Lower bounds from smaller clusters, for t d d̄ d̄

Four point charges move in continuous three-dimensional space, with H = Σ pᵢ²/2mᵢ + Σᵢ<ⱼ qᵢqⱼ/rᵢⱼ and ħ = 1. Particles 1 to 4 are t, d, d̄, d̄, with charges +1, +1, −1, −1 and masses 26.58, 17.75, 17.75, 17.75 in muon masses, so that energies are in muonic hartree. Only Coulomb forces act, and nothing decays. E is the bottom of the spectrum, at zero total momentum, with identical particles symmetric in space. Labels such as 13 name groups of particles. Bound E by splitting H.

Bounds are rounded outwards (lower ones down, upper ones up), with the hydrogen molecules' inverse masses and each ν in the sums over pairs rounded down. Gaps, and percentages of them, come from the printed numbers.

If H is split into pieces, E is at least the sum of their ground energies. An attraction −g/r with kinetic energy νk²/2, where the momentum k is conjugate to the separation, has the ground energy −g²/(2ν). An isolated pair has ν = 1/mᵢ + 1/mⱼ:
attracting pairs | g | ν | energy alone
13, 14 | 1 | 1/26.58 + 1/17.75 | −5.321
23, 24 | 1 | 1/17.75 + 1/17.75 | −4.438

Drop the repulsions (12, 34) and divide each particle's kinetic energy equally among its attractions. Rounded down, the pairs get ν₁₃ = ν₁₄ = 0.04698; ν₂₃ = ν₂₄ = 0.05633, so E ≥ −½[2 × 1/0.04698 + 2 × 1/0.05633] ≥ −39.039. Better, particle 1 gives 0.5 to 13 and 0.5 to 14; 2 gives 0.5 to 23 and 0.5 to 24; 3 gives 0.58 to 13 and 0.42 to 23; 4 gives 0.58 to 14 and 0.42 to 24. Then ν₁₃ = ν₁₄ = 0.05148; ν₂₃ = ν₂₄ = 0.05183, and E ≥ −½[2 × 1/0.05148 + 2 × 1/0.05183] ≥ −38.719.

At zero total momentum p₁ can be eliminated, and any combination Σcₙpₙ with cⱼ − cᵢ = 1 (and c₁ = 0) is conjugate to the separation of i and j. A semidefinite program picks
k₁₃ = 0.517p₂ + p₃ + 0.331p₄, ν₁₃ = 0.0714
k₁₄ = 0.517p₂ + 0.331p₃ + p₄, ν₁₄ = 0.0714
k₂₃ = −0.597p₂ + 0.403p₃ − 0.155p₄, ν₂₃ = 0.0782
k₂₄ = −0.597p₂ − 0.155p₃ + 0.403p₄, ν₂₄ = 0.0782
To three decimals, Σνk² is 0.094p₂² + 0.094p₃² + 0.094p₄² + 0.075p₂·p₃ + 0.075p₂·p₄ + 0.075p₃·p₄, and twice the kinetic energy is 0.094p₂² + 0.094p₃² + 0.094p₄² + 0.075p₂·p₃ + 0.075p₂·p₄ + 0.075p₃·p₄. Unrounded, the latter minus the former is positive semidefinite. So E ≥ −½[2 × 1/0.0714 + 2 × 1/0.0782] ≥ −26.794.

A triple can also keep part of a repulsion. Each takes a positive part of the kinetic form, which fixes its three ν (rounded here, with their shares of the isolated values; the rest of each is spent in triples that lack that pair). Its energy is at least inf (hφ)/φ for its Hamiltonian h and any φ > 0 (Barta). Here log φ is a polynomial of 255 terms in compactified distances, and Bernstein expansions verify the infimum. With optimized shares:
134: potential −0.54/r₁₃ − 0.54/r₁₄ + 0.59/r₃₄, with ν₁₃ = 0.04663 (50%), ν₁₄ = 0.04663 (50%), ν₃₄ = 0.00848 (7.5%). Its pair 13 alone would have −3.127, and the triple is above −3.2519.
234: potential −0.42/r₂₃ − 0.42/r₂₄ + 0.41/r₃₄, with ν₂₃ = 0.04619 (41%), ν₂₄ = 0.04619 (41%), ν₃₄ = 0.00369 (3.3%). Its pair 23 alone would have −1.910, and the triple is above −2.2042.
123 (and likewise 124): potential −0.46/r₁₃ − 0.58/r₂₃ + 0.5/r₁₂, with ν₁₃ = 0.04522 (48%), ν₂₃ = 0.06175 (55%), ν₁₂ = 0.00681 (7.2%). Its pair 23 alone would have −2.724, and the triple is above −2.9228.
So E ≥ −3.2519 − 2.2042 − 2 × 2.9228 ≥ −11.302.

Alternatively, keep all six forces. At each distance R of its nuclei, a hydrogen molecule's electrons lie above the clamped curve W(R), which includes 1/R and is bounded below separately. Let −ε(s) be the resulting lower bound on the nuclear motion sk²/2 + W, so that ε(0) = 1.1746. Let 3 and 4 play the molecule's electrons, with an inverse mass of at least a = 0.05633, and keep only the relative motion of 1 and 2, whose inverse masses, rounded down, add up to ν = 0.09395. Scaling gives s = ν/a ≥ 1.6, and E ≥ −ε/a = −1.0118/0.05633 ≥ −17.963. Better, give a share θ of the whole potential to this molecule, with a = 0.0552, and the rest to a second, of opposite charges, in which 1 and 2 play the electrons, with inverse mass b = 0.03762. What is left lets the nuclei vibrate with s = (0.09395 − 2b)/a ≥ 0.33 and (0.11266 − 2a)/b ≥ 0.06. So E ≥ −1.0380θ²/a − 1.1066(1 − θ)²/b, whose maximum, near θ = 0.610, is at least −11.472. The value ε = 1.0118 isn't set by the well, but is all that is proved about W beyond R = 170.

From above, 200 correlated Gaussians give E ≤ −10.077, in ball arithmetic. Relative to that energy:
pieces | E ≥ | gap | seconds
pairs, equal shares | −39.039 | 287% | –
pairs, tuned shares | −38.719 | 284% | –
pairs, mixed momenta | −26.794 | 166% | 0.02
triples | −11.302 | 12% | 54
one hydrogen molecule | −17.963 | 78% | –
two hydrogen molecules | −11.472 | 14% | –
Thus −11.302 ≤ E ≤ −10.077, from the row for triples. Triples close 93% of the gap that pairs leave.

The rest is uncertified. The triples' own trial energies add up to −11.259, so up to about 3.5% of their gap comes from bounding them, and the rest from the splitting. With the repulsions dropped, the best triples would give about −26.1. In the Gaussian state the repulsion is 4.33 (12) and 4.31 (34), or 52% of the pairs' gap of 16.717. Each triple's mean in that state exceeds its bound. The last column is the loss, relative to |E|, of the best splitting without that triple and its copies.
triple | mean | excess, over all copies | loss without it
134 | −2.9329 | 0.3190 | 21%
234 | −1.9023 | 0.3019 | 16%
123 (×2) | −2.6211 | 0.6034 | 63%

The relaxations' optimal ⟨1/r⟩, beside the Gaussian state's:
pairs | coupling | pairs' optimum | triples' optimum | Gaussians
12 | +1 | dropped | 4.2 | 4.33
13, 14 | −1 | 14.0 | 8.2 | 7.71
23, 24 | −1 | 12.8 | 7.2 | 6.69
34 | +1 | dropped | 4.0 | 4.31